Which cubic operators a lower bound can do without

Example 1: fulminic acid, in 6-31G*

Fulminic acid (CHNO, SMILES C#[N+][O-]). Its nuclei are fixed at these points, in Å:
C 0 0 1.167
N 0 0 0.014
O 0 0 −1.164
H 0 0 2.209
We keep 16 electrons in 41 localized RHF/6-31G* orbitals, and freeze 6 core electrons. Filled in Hartree–Fock: 1 = σ(C–N), 2 = πx(C–N), 3 = πy(C–N), 4 = σ(C–H), 5 = σ(N–O), 6 = s(O), 7 = px(O), 8 = py(O). Empty: 9 = σ*(C–N), 10 = πx*(C–N–O), 11 = πy*(C–N–O), 12 = σ*(C–H), 13 = σ*(N–O). Outer (empty, and beyond the valence shells): 14–22 = s, px, py, pz, dxy, dyz, dz², dxz, dx²−y² on C; 23–31 = s, px, py, pz, dxy, dyz, dz², dxz, dx²−y² on N; 32–40 = s, px, py, pz, dxy, dyz, dz², dxz, dx²−y² on O; 41 = s on H.

H is the Hamiltonian in these orbitals, defined by its integrals rounded to doubles, and E₀ is its lowest singlet energy, in this finite basis and not the continuum. Energies are in millihartree, measured from the Hartree–Fock energy, rounded to −167.62756 hartree. Hartree–Fock means the solution that our iterations reach, which need not be the lowest. Bounds are proved, rounding errors included, and other numbers are only computed. The bounds are rounded outwards, and the windows between them come from the printed numbers. A solve can stop short of its optimum, usually by under 0.1 millihartree, so two solves of the same program can differ slightly.

A lower bound L comes from a semidefinite program that writes H − L as a sum of squares, plus terms that vanish at this electron number and spin. The P, Q and G conditions supply the squares O†O in which O is a sum of terms a_p a_q (P), of terms a†_p a†_q (Q), or of terms a†_p a_q and a constant (G). The T2′ condition supplies (C + u)†(C + u) + (C + v)(C + v)†, whose three-body parts cancel. Here C is a sum of cubic terms a†_p a_q a_r, and u and v are sums of single annihilators. We use the doublet part of T2′, in which C has spin ½ and is a sum of terms E_pq a_r, where E_pq = a†_p↑ a_q↑ + a†_p↓ a_q↓. The dual program minimizes the energy over one- and two-electron density matrices that give the vanishing terms a zero mean and no allowed square a negative one. No real state need have these relaxed density matrices. A square's mean is a quadratic form in its coefficients, so each condition says that this form's matrix has no negative eigenvalue. To write it, we normal-order the terms with respect to Hartree–Fock, and count distinct products of spin-orbital operators as orthonormal.

An upper bound comes from a trial state, for which we try two or more choices of orbitals and starting point, suggested by a rough solve with T2′, and keep the most promising. Apart from the bound, we compute the state's second-order perturbation correction, from a random sample of its terms if there are too many to sum.

A selected-CI trial state of about 2 million determinants in localized orbitals gives E₀ ≤ −487.6, and second-order perturbation theory would lower its energy by 8.5. P, Q and G give E₀ ≥ −645.2, so the window between the bounds is 157.6 wide.

The whole T2′ matrix has rows for 41³ = 68921 index triples pqr. It gives E₀ ≥ −503.0, a window of 15.4. We now shrink it. Each round tries removing each of several sets of triples, solves again, and keeps the removal that loses least per triple. We stop after 11 rounds, or sooner if we have lost 40% of the whole matrix's gain or have fewer than four candidates.

The sets are built from these groups of orbitals. A group's change in occupation is the sum of |occupation − Hartree–Fock occupation| over its orbitals.
group | orbitals | change in occupation in the trial state
σ(C–N) | 1, 9 | 0.046
π(C–N) | 2, 3 | 0.142
σ(C–H) | 4, 12 | 0.049
σ(N–O) | 5, 13 | 0.064
filled(O) | 6–8 | 0.141
π(C–N–O) | 10, 11 | 0.182
outer(heavy atoms) | 14–40 | 0.116
outer(H) | 41 | 0.002

Two measures of a set come from the present certificate, before any new solve. Its weight is its share of the squared coefficients of all the cubic terms. Its deletion cost is the mean that the squares would have at the relaxed density matrices, where they now vanish, if we just deleted those terms.

We consider the sets of triples with at least k indices in a union of up to k groups, for k = 1, 2 or 3. A round's candidates are those that hold between 5% and 60% of the remaining triples, counting as one any that would remove the same triples. We measure them all, or a random 50 if there are more. If there are more than eight, we try the five with the lowest ratio of deletion cost to (triples removed)^1.5, and three others at random.

Round 1, with 68921 triples. We try 8 of the 36 candidates.
set | triples | weight | deletion cost
(a) at least one index in filled(O) | 14049 | 28% | 181
(b) all three indices in outer(heavy atoms) | 19683 | 12% | 3.0
(c) all three indices in filled(O) ∪ outer(heavy atoms) | 27000 | 30% | 77.4
(d) all three indices in π(C–N–O) ∪ outer(heavy atoms) | 24389 | 23% | 10.1
(e) all three indices in outer(heavy atoms) ∪ outer(H) | 21952 | 13% | 3.2
(f) all three indices in σ(C–N) ∪ outer(heavy atoms) ∪ outer(H) | 27000 | 20% | 17.8
(g) all three indices in π(C–N) ∪ filled(O) ∪ outer(heavy atoms) | 32768 | 37% | 114
(h) all three indices in π(C–N–O) ∪ outer(heavy atoms) ∪ outer(H) | 27000 | 25% | 10.6
Losses (here and below, from the unrounded bounds), smallest first: (b) 0.97, (e) 1.0, (d) 4.8, (h) 5.0, (f) 14.9, (c) 33.5, (g) 60.5, (a) 76.5.
We remove (e), which leaves E₀ ≥ −504.0, a window of 16.4.

Round 2, with 46969 triples. We try 8 of the 39 candidates.
set | triples | weight | deletion cost
(a) at least one index in π(C–N) | 9602 | 19% | 158
(b) at least one index in outer(H) | 2652 | 4.6% | 3.5
(c) at least two indices in σ(N–O) ∪ filled(O) | 2825 | 13% | 150
(d) all three indices in π(C–N–O) ∪ outer(heavy atoms) | 4706 | 12% | 5.7
(e) all three indices in σ(C–N) ∪ π(C–N–O) ∪ outer(heavy atoms) | 10108 | 20% | 25.7
(f) all three indices in π(C–N) ∪ outer(heavy atoms) ∪ outer(H) | 5048 | 9.5% | 28.9
(g) all three indices in σ(C–H) ∪ π(C–N–O) ∪ outer(heavy atoms) | 10108 | 21% | 28.1
(h) all three indices in π(C–N–O) ∪ outer(heavy atoms) ∪ outer(H) | 5048 | 12% | 5.9
Losses, smallest first: (b) 2.3, (h) 3.9, (d) 3.9, (g) 14.9, (f) 20.3, (e) 23.6, (c) 52.5, (a) 66.0.
We remove (h), which leaves E₀ ≥ −507.9, a window of 20.3.

Round 3, with 41921 triples. We try 8 of the 38 candidates.
set | triples | weight | deletion cost
(a) at least one index in π(C–N) | 9602 | 26% | 151
(b) at least two indices in outer(heavy atoms) | 24057 | 61% | 39.0
(c) at least one index in outer(H) | 2310 | 3.9% | 3.3
(d) all three indices in σ(C–N) ∪ σ(C–H) ∪ outer(heavy atoms) | 10108 | 18% | 32.2
(e) all three indices in σ(C–N) ∪ σ(N–O) ∪ outer(heavy atoms) | 10108 | 16% | 34.9
(f) all three indices in σ(C–H) ∪ σ(N–O) ∪ outer(heavy atoms) | 10108 | 18% | 34.5
(g) all three indices in σ(C–H) ∪ filled(O) ∪ outer(heavy atoms) | 13085 | 40% | 91.5
(h) all three indices in σ(C–H) ∪ outer(heavy atoms) ∪ outer(H) | 5048 | 12% | 18.1
Losses, smallest first: (c) 2.1, (h) 8.1, (f) 25.1, (b) 26.3, (d) 26.4, (e) 36.5, (g) 44.9, (a) 67.5.
We remove (c), which leaves E₀ ≥ −510.0, a window of 22.4.

Round 4, with 39611 triples. We try 8 of the 31 candidates.
set | triples | weight | deletion cost
(a) at least one index in σ(C–H) | 9128 | 51% | 33.5
(b) at least one index in π(C–N–O) | 4422 | 8.2% | 179
(c) all three indices in σ(C–N) ∪ outer(heavy atoms) | 4706 | 6.2% | 13.5
(d) at least two indices in σ(C–H) ∪ filled(O) | 2750 | 11% | 157
(e) all three indices in σ(C–N) ∪ σ(C–H) ∪ outer(heavy atoms) | 10108 | 44% | 51.2
(f) all three indices in σ(C–N) ∪ σ(N–O) ∪ outer(heavy atoms) | 10108 | 12% | 37.1
(g) all three indices in σ(C–N) ∪ π(C–N–O) ∪ outer(heavy atoms) | 5402 | 7.3% | 20.4
(h) all three indices in π(C–N) ∪ π(C–N–O) ∪ outer(heavy atoms) | 5402 | 11% | 62.3
Losses, smallest first: (c) 14.2, (g) 19.8, (e) 26.4, (a) 29.9, (h) 32.2, (d) 35.7, (f) 36.7, (b) 73.6.
We remove (e), which leaves E₀ ≥ −536.4, a window of 48.8.

Round 5, with 29503 triples. We try 8 of the 28 candidates.
set | triples | weight | deletion cost
(a) at least one index in filled(O) | 13347 | 34% | 175
(b) at least two indices in outer(heavy atoms) | 15309 | 68% | 50.3
(c) all three indices in π(C–N) ∪ outer(heavy atoms) | 4706 | 38% | 31.3
(d) all three indices in σ(N–O) ∪ outer(heavy atoms) | 4706 | 11% | 20.8
(e) all three indices in σ(C–N) ∪ σ(N–O) ∪ outer(heavy atoms) | 5402 | 13% | 23.6
(f) all three indices in π(C–N) ∪ σ(N–O) ∪ outer(heavy atoms) | 10108 | 51% | 62.3
(g) all three indices in σ(C–H) ∪ σ(N–O) ∪ outer(heavy atoms) | 5402 | 12% | 21.1
(h) all three indices in σ(N–O) ∪ filled(O) ∪ outer(heavy atoms) | 13085 | 39% | 132
Losses, smallest first: (d) 17.3, (g) 18.0, (c) 18.8, (e) 22.4, (b) 24.3, (f) 43.0, (h) 63.4, (a) 79.7.
We remove (b), which leaves E₀ ≥ −560.7, a window of 73.1.

Of the 142.2 that the whole matrix gains over P, Q and G, 68% of the triples keep 99%, 57% of the triples keep 95% and 21% of the triples keep 59%.

Example 2: the methyl anion with its C–H2, C–H3 and C–H4 bonds stretched to 1.95 Å, in 6-31G*

The definitions and methods carry over from above, with every symbol now referring to this example.

The methyl anion (CH₃⁻, SMILES [CH3-]), with its C–H2, C–H3 and C–H4 bonds stretched from 1.15 to 1.95 Å. Its nuclei are fixed at these points, in Å:
C 0 0.288 0
H2 −0.874 −0.577 −1.513
H3 1.747 −0.577 0
H4 −0.874 −0.577 1.513
We keep 8 electrons in 19 localized RHF/6-31G* orbitals, and freeze 2 core electrons. Filled in Hartree–Fock: 1 = s(C), 2 = σ(C–H2), 3 = σ(C–H3), 4 = σ(C–H4). Empty: 5 = σ*(C–H2), 6 = σ*(C–H3), 7 = σ*(C–H4). Outer (empty, and beyond the valence shells): 8–16 = s, px, py, pz, dxy, dyz, dz², dxz, dx²−y² on C; 17 = s on H2; 18 = s on H3; 19 = s on H4.

Energies are in millihartree, measured from the Hartree–Fock energy, rounded to −39.17162 hartree.

A selected-CI trial state of about 1 million determinants in localized orbitals gives E₀ ≤ −232.4, and second-order perturbation theory would lower its energy by 0.03. P, Q and G give E₀ ≥ −271.9, so the window between the bounds is 39.5 wide.

The whole T2′ matrix has rows for 19³ = 6859 index triples pqr. It gives E₀ ≥ −235.0, a window of 2.6. We now shrink it. Where two tries are the same up to symmetry, we may solve just one.

The sets are built from these groups of orbitals.
group | orbitals | change in occupation in the trial state
s(C) | 1 | 0.073
C–H bonds | 2–7 | 1.058
outer s(C) | 8 | 0.011
outer p(C) | 9–11 | 0.017
outer d(C) | 12–16 | 0.015
outer(H2) | 17 | 0.003
outer(H3) | 18 | 0.003
outer(H4) | 19 | 0.003

We consider the sets of triples with at least k indices in a union of up to k groups, for k = 1, 2 or 3.

Round 1, with 6859 triples. We try 8 of the 71 candidates.
set | triples | weight | deletion cost
(a) all three indices in C–H bonds ∪ outer s(C) | 343 | 14% | 111
(b) all three indices in outer p(C) ∪ outer d(C) | 512 | 2.1% | 0.19
(c) all three indices in C–H bonds ∪ outer s(C) ∪ outer d(C) | 1728 | 29% | 120
(d) all three indices in outer s(C) ∪ outer p(C) ∪ outer d(C) | 729 | 3.0% | 0.29
(e) all three indices in outer p(C) ∪ outer d(C) ∪ outer(H3) | 729 | 2.8% | 0.23
(f) all three indices in outer p(C) ∪ outer d(C) ∪ outer(H4) | 729 | 2.8% | 0.23
(g) all three indices in outer d(C) ∪ outer(H2) ∪ outer(H4) | 343 | 1.9% | 0.16
(h) all three indices in outer d(C) ∪ outer(H3) ∪ outer(H4) | 343 | 1.9% | 0.16
Losses (here and below, from the unrounded bounds), smallest first: (g) 0.09, (h) 0.09, (b) 0.11, (f) 0.13, (e) 0.13, (d) 0.15, (a) 11.6, (c) 19.7.
We remove (f), which leaves E₀ ≥ −235.2, a window of 2.8.

Round 2, with 6130 triples. We try 8 of the 54 candidates.
set | triples | weight | deletion cost
(a) at least two indices in outer s(C) ∪ outer d(C) | 1195 | 15% | 2.1
(b) at least two indices in outer p(C) ∪ outer d(C) | 1920 | 24% | 3.1
(c) at least two indices in outer d(C) ∪ outer(H2) | 1195 | 20% | 1.7
(d) at least two indices in outer d(C) ∪ outer(H3) | 1195 | 20% | 1.7
(e) at least two indices in outer d(C) ∪ outer(H4) | 1080 | 19% | 1.7
(f) all three indices in s(C) ∪ C–H bonds ∪ outer(H3) | 512 | 28% | 145
(g) all three indices in C–H bonds ∪ outer p(C) ∪ outer d(C) | 2232 | 38% | 123
(h) all three indices in C–H bonds ∪ outer d(C) ∪ outer(H4) | 1512 | 33% | 120
Losses, smallest first: (a) 0.77, (e) 0.98, (c) 1.0, (d) 1.0, (b) 1.6, (h) 19.5, (g) 22.3, (f) 24.7.
We remove (a), which leaves E₀ ≥ −235.9, a window of 3.5.

Round 3, with 4935 triples. We try 8 of the 53 candidates.
set | triples | weight | deletion cost
(a) at least one index in outer(H2) | 919 | 15% | 2.5
(b) at least one index in outer(H3) | 919 | 15% | 2.4
(c) all three indices in C–H bonds ∪ outer p(C) | 702 | 24% | 99.7
(d) at least two indices in C–H bonds ∪ outer(H4) | 2082 | 52% | 141
(e) at least two indices in outer p(C) ∪ outer d(C) | 1080 | 10% | 1.2
(f) at least two indices in outer d(C) ∪ outer(H2) | 415 | 11% | 0.77
(g) at least two indices in outer d(C) ∪ outer(H3) | 415 | 11% | 0.77
(h) all three indices in s(C) ∪ C–H bonds ∪ outer(H3) | 512 | 39% | 131
Losses, smallest first: (f) 0.48, (g) 0.48, (e) 1.0, (a) 2.2, (b) 2.2, (c) 14.5, (h) 29.7, (d) 34.8.
We remove (e), which leaves E₀ ≥ −237.0, a window of 4.6.

Round 4, with 3855 triples. We try 8 of the 54 candidates.
set | triples | weight | deletion cost
(a) at least one index in s(C) | 802 | 20% | 51.5
(b) at least one index in outer(H2) | 802 | 17% | 2.3
(c) at least one index in outer(H3) | 802 | 17% | 2.3
(d) at least one index in outer(H4) | 777 | 14% | 2.3
(e) at least two indices in outer d(C) ∪ outer(H2) | 325 | 13% | 0.75
(f) at least two indices in outer d(C) ∪ outer(H3) | 325 | 13% | 0.74
(g) all three indices in s(C) ∪ C–H bonds ∪ outer s(C) | 490 | 33% | 131
(h) all three indices in C–H bonds ∪ outer s(C) ∪ outer p(C) | 756 | 34% | 101
Losses, smallest first: (f) 0.46, (e) 0.46, (b) 2.2, (c) 2.2, (d) 2.2, (h) 16.8, (a) 27.2, (g) 31.4.
We remove (f), which leaves E₀ ≥ −237.4, a window of 5.0.

Round 5, with 3530 triples. We try 8 of the 53 candidates.
set | triples | weight | deletion cost
(a) at least two indices in C–H bonds | 1620 | 50% | 135
(b) at least one index in outer(H2) | 769 | 19% | 2.2
(c) at least one index in outer(H4) | 744 | 15% | 2.2
(d) at least two indices in s(C) ∪ outer(H4) | 187 | 14% | 15.2
(e) at least two indices in outer p(C) ∪ outer(H3) | 180 | 2.4% | 0.28
(f) at least two indices in outer p(C) ∪ outer(H4) | 210 | 12% | 0.61
(g) at least two indices in outer d(C) ∪ outer(H2) | 295 | 15% | 0.67
(h) at least two indices in outer d(C) ∪ outer(H4) | 270 | 12% | 0.59
Losses, smallest first: (e) 0.18, (h) 0.43, (g) 0.44, (f) 0.48, (b) 2.1, (c) 2.1, (d) 9.1, (a) 33.8.
We remove (e), which leaves E₀ ≥ −237.6, a window of 5.2.

Round 6, with 3350 triples. We try 8 of the 48 candidates.
set | triples | weight | deletion cost
(a) at least one index in outer(H2) | 751 | 20% | 2.3
(b) at least one index in outer(H4) | 726 | 16% | 2.3
(c) at least two indices in C–H bonds ∪ outer s(C) | 1872 | 61% | 136
(d) at least two indices in outer p(C) ∪ outer(H2) | 217 | 15% | 0.79
(e) at least two indices in outer p(C) ∪ outer(H4) | 192 | 12% | 0.72
(f) at least two indices in outer d(C) ∪ outer(H2) | 295 | 16% | 0.78
(g) at least two indices in outer d(C) ∪ outer(H4) | 270 | 12% | 0.71
(h) all three indices in C–H bonds ∪ outer p(C) ∪ outer(H3) | 648 | 29% | 96.0
Losses, smallest first: (g) 0.41, (f) 0.42, (e) 0.43, (d) 0.44, (a) 2.1, (b) 2.1, (h) 15.8, (c) 33.9.
We remove (f), which leaves E₀ ≥ −238.0, a window of 5.6.

Round 7, with 3055 triples. We try 8 of the 45 candidates.
set | triples | weight | deletion cost
(a) at least one index in outer(H2) | 456 | 5.2% | 2.2
(b) at least one index in outer(H4) | 693 | 19% | 2.1
(c) all three indices in s(C) ∪ C–H bonds | 343 | 42% | 118
(d) at least two indices in outer s(C) ∪ outer p(C) | 162 | 14% | 1.5
(e) at least two indices in outer p(C) ∪ outer(H2) | 162 | 2.3% | 0.12
(f) at least two indices in outer p(C) ∪ outer(H4) | 192 | 14% | 0.52
(g) at least two indices in outer d(C) ∪ outer(H4) | 240 | 15% | 0.51
(h) all three indices in C–H bonds ∪ outer(H2) ∪ outer(H4) | 489 | 41% | 89.4
Losses, smallest first: (e) 0.13, (g) 0.39, (f) 0.41, (d) 1.5, (a) 1.7, (b) 2.1, (h) 13.8, (c) 30.6.
We remove (e), which leaves E₀ ≥ −238.2, a window of 5.8.

Round 8, with 2893 triples. We try 8 of the 42 candidates.
set | triples | weight | deletion cost
(a) at least one index in outer(H2) | 294 | 2.0% | 1.9
(b) at least one index in outer(H3) | 294 | 2.1% | 1.8
(c) at least one index in outer(H4) | 675 | 19% | 2.0
(d) all three indices in s(C) ∪ C–H bonds | 343 | 43% | 118
(e) at least two indices in outer p(C) ∪ outer(H4) | 174 | 14% | 0.46
(f) at least two indices in outer d(C) ∪ outer(H4) | 240 | 15% | 0.45
(g) all three indices in s(C) ∪ C–H bonds ∪ outer(H3) | 490 | 45% | 120
(h) all three indices in C–H bonds ∪ outer p(C) ∪ outer(H4) | 774 | 47% | 91.9
Losses, smallest first: (f) 0.38, (e) 0.39, (a) 1.5, (b) 1.6, (c) 2.0, (h) 16.4, (d) 30.6, (g) 30.9.
We remove (f), which leaves E₀ ≥ −238.5, a window of 6.1.

Round 9, with 2653 triples. We try 8 of the 40 candidates.
set | triples | weight | deletion cost
(a) at least one index in outer p(C) | 711 | 29% | 11.2
(b) at least one index in outer(H2) | 291 | 2.3% | 1.9
(c) at least one index in outer(H3) | 291 | 2.4% | 1.9
(d) at least one index in outer(H4) | 435 | 5.6% | 2.1
(e) all three indices in C–H bonds ∪ outer p(C) | 540 | 38% | 87.4
(f) at least two indices in outer p(C) ∪ outer(H4) | 144 | 2.5% | 0.15
(g) all three indices in s(C) ∪ C–H bonds ∪ outer p(C) | 784 | 59% | 124
(h) all three indices in C–H bonds ∪ outer s(C) ∪ outer(H3) | 468 | 36% | 85.9
Losses, smallest first: (f) 0.11, (b) 1.5, (c) 1.5, (d) 1.7, (a) 11.2, (h) 14.4, (e) 15.7, (g) 32.5.
We remove (f), which leaves E₀ ≥ −238.6, a window of 6.2.

Round 10, with 2509 triples. We try 8 of the 40 candidates.
set | triples | weight | deletion cost
(a) at least one index in outer s(C) | 417 | 24% | 6.3
(b) at least one index in outer p(C) | 567 | 27% | 11.0
(c) at least one index in outer d(C) | 735 | 10% | 12.4
(d) at least one index in outer(H2) | 291 | 2.4% | 1.9
(e) at least one index in outer(H3) | 291 | 2.4% | 1.9
(f) at least one index in outer(H4) | 291 | 2.4% | 1.9
(g) all three indices in C–H bonds ∪ outer(H2) ∪ outer(H3) | 468 | 34% | 85.6
(h) all three indices in C–H bonds ∪ outer(H2) ∪ outer(H4) | 468 | 34% | 85.6
Losses, smallest first: (d) 1.5, (f) 1.5, (e) 1.6, (a) 6.7, (b) 11.1, (g) 13.7, (h) 13.7, (c) 17.6.
We remove (d), which leaves E₀ ≥ −240.2, a window of 7.8.

Round 11, with 2218 triples. We try 8 of the 32 candidates.
set | triples | weight | deletion cost
(a) all three indices in C–H bonds | 216 | 31% | 76.2
(b) at least one index in outer s(C) | 363 | 24% | 5.9
(c) at least one index in outer p(C) | 567 | 28% | 10.5
(d) at least one index in outer d(C) | 735 | 11% | 12.1
(e) at least one index in outer(H3) | 237 | 2.3% | 1.7
(f) at least one index in outer(H4) | 237 | 2.2% | 1.7
(g) all three indices in s(C) ∪ C–H bonds ∪ outer d(C) | 1078 | 63% | 120
(h) all three indices in C–H bonds ∪ outer d(C) ∪ outer(H3) | 864 | 41% | 84.8
Losses, smallest first: (e) 1.5, (f) 1.5, (b) 6.3, (c) 10.4, (a) 12.6, (d) 16.9, (h) 22.3, (g) 31.0.
We remove (e), which leaves E₀ ≥ −241.7, a window of 9.3.

Of the 36.9 that the whole matrix gains over P, Q and G, 72% of the triples keep 98%, 37% of the triples keep 90% and 29% of the triples keep 82%.